Casimir inequalities for a spin-½ Heisenberg strip with three sites, five squares and one pendant spin per cell

Each cell n ∈ ℤ has spins aₙ, bₙ and cₙ of length ½ (ħ = 1), and

H = Σₙ [3 (aₙ·bₙ + aₙ·cₙ + cₙ·aₙ₊₂) − 2 (aₙ·aₙ₊₁ + cₙ·cₙ₊₁)].

Bound the ground-state energy per cell, e, in exact rationals by adding angular momenta.

Bounds and percentage ranges are rounded outwards (lower ends down, upper ends up), but a fraction's decimal after ≈ is rounded to the nearest. The gap and percentages come from the printed bounds.

Averaged over n, let x = ⟨aₙ·bₙ⟩, y = ⟨aₙ·cₙ + cₙ·aₙ₊₂⟩/2, z = ⟨aₙ·aₙ₊₁⟩ and u = ⟨cₙ·cₙ₊₁⟩, so that e = 3x + 6y − 2z − 2u. A block here is two groups of spins, with one coupling inside each and one between them. The pairs in a group of total length A add up to [A(A + 1) − Σs(s + 1)]/2, and groups of lengths A ≥ B have a scalar product in [−B(A + 1), AB]. A block's lowest level, averaged over its images under the lattice's symmetries, is a linear inequality on the means, and a linear program combines these.

Single bonds give x ≥ −3/4, y ≥ −3/4, z ≤ 1/4 and u ≤ 1/4, so e ≥ −9/4 − 9/2 − 1/2 − 1/2 = −31/4 = −7.75.

Blocks of three spins:
- a₁·(b₁ + c₁) ≥ −½×(1 + 1), so x + y ≥ −1 (the last optimum had −3/2).
- c₁·(a₁ + a₃) ≥ −½×(1 + 1), so y ≥ −1/2 (was −3/4).
Then e = 3(x + y) + 3y − 2z − 2u ≥ −3 − 3/2 − 1/2 − 1/2 = −11/2 = −5.5. An optimal point is x = −1/2, y = −1/2, z = 1/4, u = 1/4.

Blocks of four spins:
- a₃·(c₁ + b₃ + c₃) ≥ −½×(3/2 + 1), so x + 2y ≥ −5/4 (was −3/2).
Then e = 3(x + 2y) − 2z − 2u ≥ −15/4 − 1/2 − 1/2 = −19/4 = −4.75. An optimal point is x = −3/4, y = −1/4, z = 1/4, u = 1/4. Such blocks of five or six gain nothing in x, y, z and u alone.

All two-group blocks of up to six among nine consecutive spins (ordered a₁, b₁, c₁, a₂, …), with 18 unknowns, stay at −19/4.

From above, take products of blocks in which two groups at full length are coupled to their least total spin. The projection theorem gives the moments, and a bond between blocks has their product. Periods of 1, 2 and 3 cells were searched.
- Single spins, repeated every cell: point a₁ up and b₁, c₁ down. Then x = −1/4, y = −1/4, z = 1/4 and u = 1/4, so e ≤ −13/4 = −3.25.
- Pairs: nothing lower was found.
- Up to five spins, repeated every cell: couple b₁ + c₁ (spin 1) with a₁ to total spin ½, pointing up, so that, for example, ⟨a₁·b₁⟩ = −1/2, ⟨bᶻ₁⟩ = 1/3 and ⟨aᶻ₁⟩ = −1/6. Then x = −1/2, y = (−1/2 − 1/18)/2 = −5/18, z = 1/36 and u = 1/9, so e ≤ −31/9 ≈ −3.4444.

Numerically, locally translation-invariant density matrices on 11 spins certify e ≥ −4.318 (1 s for the best cluster tried), and a matrix-product state of bond dimension 32 certifies e ≤ −4.246 (1 s). The gap between the rational bounds −19/4 and −31/9 is 1.306, about 31% of |e| ≈ 4.246. By the numerical bounds, the rational lower bound's own error is 33 to 39% of that gap.

The matrix-product state has x = −0.4616, y = −0.3465, z = 0.1739 and u = 0.2174 (uncertified). Its excess over −19/4 is the sum of each inequality's slack times its multiplier:

inequality | slack | multiplier | product
x + 2y ≥ −5/4 | 0.0954 | 3 | 0.2862
z ≤ 1/4 | 0.0761 | 2 | 0.1522
u ≤ 1/4 | 0.0326 | 2 | 0.0652

These products, from the rounded means, add up to 0.5036.